Gap of a frustration-free condensate with 3 modes

N bosons with annihilators a, b, c have the Hamiltonian H/N, where H = 3B₁†B₁ + 2B₂†B₂ + 2B₃†B₃ + B₄†B₄ and
B₁ = a² − bc
B₂ = ab − b²
B₃ = ac − b²
B₄ = bc − c²
Bound the least nonzero level Δ as N → ∞.

All bounds are rounded outwards (lower ones down, upper ones up). The percentage width comes from the printed bounds.

H is a sum of positive terms hᵢⱼ, one for each pair of particles. On monomials in the creation operators it acts by differentiation, and is an integer matrix. Two particles: H = [[6,−3,0], [−6,4,−2], [0,−1,2]] on a²,bc,c²; H = [[2,0,−4], [0,2,−4], [−2,−2,8]] on ab,ac,b². So a pair term has norm 10.

Upper bounds. A condensate φ on which every B vanishes has zero energy. Move one boson to an eigenvector of the weighted sum of ∇B∇Bᵀ/|φ|². That state is an eigenstate of H/N up to an error of order 1/√N, so each nonzero eigenvalue x is at least Δ. For example, by amplitudes a:b:c,
1:1:1 has [[16,−12,−4], [−12,14,−2], [−4,−2,6]]/3, x(3x² − 36x + 80) = 0, so Δ ≤ (18 − 2√21)/3 ≤ 2.945.

Lower bounds. H² sums products of pair terms that coincide (≥ 0), share one particle (T) or are disjoint (R ≥ 0). If T + tR ≥ κH for n particles and some fixed t, averaging over the n-subsets of N particles gives T + tR(n − 3)/(N − 3) ≥ κH(N − 2)/(n − 2). For large N the left side is at most H², so Δ ≥ κ/(n − 2). For n = 3, κ is the least generalized eigenvalue away from the zero mode. On the class of connected states on which H acts:
a³,a²b,a²c,ab²,abc,ac²,b³,b²c,bc²,c³: H = [[18,0,0,0,−3,0,0,0,0,0], [0,10,0,−4,0,0,0,−6,0,0], [0,0,10,−4,0,0,0,0,−6,0], [0,−4,−4,12,0,0,−12,0,0,0], [−18,0,0,0,8,−2,−12,−4,0,0], [0,0,0,0,−1,6,0,−4,0,0], [0,0,0,−4,−2,0,24,0,0,0], [0,−6,0,0,−2,−4,0,16,−2,0], [0,0,−6,0,0,0,0,−2,10,−6], [0,0,0,0,0,0,0,0,−2,6]], T = [[216,0,0,0,−48,0,36,12,0,0], [0,74,0,−48,12,24,48,−96,6,0], [0,0,74,−48,0,0,48,12,−60,18], [0,−48,−48,120,16,0,−312,24,24,0], [−288,24,0,32,92,−16,−264,−48,8,0], [0,24,0,0,−8,24,12,−44,8,0], [36,16,16,−104,−44,4,408,8,0,0], [36,−96,12,24,−24,−44,24,168,−40,12], [0,6,−60,24,4,8,0,−40,74,−60], [0,0,6,0,0,0,0,4,−20,30]], κ = −3.807
That proves nothing.

Lower bounds on Δ as n grows. Knabe's version uses only the n-particle gap ε and the pair term's norm, and the other columns are κ/(n − 2):
n | largest matrix | gap ε of H ≥ | Knabe (ε − 10)/(n − 2) | t = 0 | t = 1 | t = 100 | seconds
3 | 10 | 2.145 | none | fails (≈ −3.8) | fails (≈ −3.8) | fails (≈ −3.8) | 0.01
4 | 15 | 5.811 | none | fails (≈ −1.6) | fails (≈ −0.15) | 2.80 | 0.01
5 | 21 | 10.18 | 0.06 | fails (≈ −0.30) | 1.63 | 2.913 | 0.02
7 | 36 | 16.45 | 1.29 | 0.949 | 2.22 | 2.929 | 0.02
10 | 66 | 25.35 | 1.91 | 1.67 | 2.47 | 2.9363 | 0.03
15 | 136 | 40.11 | 2.31 | 2.08 | 2.64 | 2.9399 | 0.09
25 | 351 | 69.58 | 2.59 | 2.20 | 2.77 | 2.9421 | 0.7

So 2.9421 ≤ Δ ≤ 2.945, a width of 0.098% of the upper bound. A worst state (uncertified) at n = 25, t = 100 has mean composition 32:33:35%, against 33:33:33% (100% in all before rounding) for the best condensate above.